Two fermions and an impurity in a one-dimensional trap

Two identical fermions A of mass 3 and an atom B of mass 2 move on a continuous line, each in a harmonic trap with ħ = ω = 1. Pairs repel by gδ(x − x′), with g(AB) = 2. E is the lowest level of odd parity of the internal motion, without the centre of mass's ½.

Bounds are rounded outwards (lower ones down, upper ones up). Gaps come from the printed numbers.

In mass-scaled coordinates this is a plane oscillator, where a pair of reduced mass μ makes a δ line of strength γ = g√μ: 2√(6/5) = 2.1909 for AB. Each ordering fills a wedge of angle φ, with cos²φ = (3/2) × (6/5)/3² = 1/5 (63.435°) for AAB and cos²φ = (6/5) × (6/5)/2² = 9/25 (53.130°) for ABA. Free levels are 2, 4, 4, 6, 6, 6, 8, 8, …, and hard cores on all three pairs give 1 + 180°/63.435° in AAB, so 2 ≤ E ≤ 3.838.

In the free state with (0, 1) quanta along and across AA, √π V = 2 × 2.1909 × 4/5 ≈ 3.505, so first order estimates 2 + 3.505/√π = 3.977, beyond even the hard-core value.

Weinstein weakens each line by letting it act on only n Hermite modes. With G their free resolvent, each negative eigenvalue of 1/γ + G(ε) is a level lifted above ε. Take ε = 3.08 and the mode x exp(−x²/2), which leaves 1.58 for the motion across. On one line G = Γ(−0.54)/2Γ(−0.04) = 0.0696. Between lines whose directions differ by θ, √π G = Σⱼ C(2j, j) 4⁻ʲ cos²ʲ⁻¹θ (cos²θ − 2j sin²θ)/(2j + 2 − ε):
AB and the other AB, θ = 180° − 53.130°: −√(9/25) × [−1/1.08 − (23/50)/0.92 − (297/1000)/2.92 − 0.141/4.92 − 0.0607/6.92 + …], so the whole series gives G = 0.5312.
On the normalized difference of the AB modes, 1/γ + G = 0.4564 + 0.0696 − 0.5312 ≈ −0.0052. Of one free level under 3.08, none can stay, so E ≥ 3.08. At 3.13, 0.041 lifts zero of one, too few.

Rayleigh–Ritz with polynomials in each wedge's polar coordinates gives upper bounds. Gaps are relative to the shift from 2, about 1.14.
n | trial functions | lower | upper | gap | time
1 | 4 | 3.08 | 3.44 | 32% | 30 ms
2 | 12 | 3.1322 | 3.1400 | 0.68% | 40 ms
4 | 40 | 3.13544 | 3.13584 | 0.035% | 30 ms
8 | 84 | 3.135780 | 3.135833 | 0.0046% | 30 ms
16 | 180 | 3.1358243 | 3.1358322 | 0.00069% | 60 ms
32 | 288 | 3.1358308 | 3.1358322 | 0.00012% | 0.14 s
So 3.1358308 ≤ E ≤ 3.1358322.

The same methods enclose the other low levels of this symmetry.
level | free | bounds (lower at n = 8) | all cores hard
second | 4 | [4.050792, 4.050795] | 1 + 180°/53.130° ≈ 4.388 in ABA
third | 4 | [5.03576, 5.03596] | 3 + 180°/63.435° ≈ 5.838 in AAB
fourth | 6 | [6.042175, 6.042182] | 3 + 180°/53.130° ≈ 6.388 in ABA
fifth | 6 | [6.344173, 6.344176] | 1 + 360°/63.435° ≈ 6.675 in AAB
sixth | 6 | [6.96231, 6.96279] | 5 + 180°/63.435° ≈ 7.838 in AAB

Scaling all couplings:
g(AB) | lower at n = 16 | upper
0.2 | 2.1862032 | 2.1862034
1 | 2.7378517 | 2.7378547
4 | 3.490406 | 3.490417
20 | 3.7901432 | 3.7901494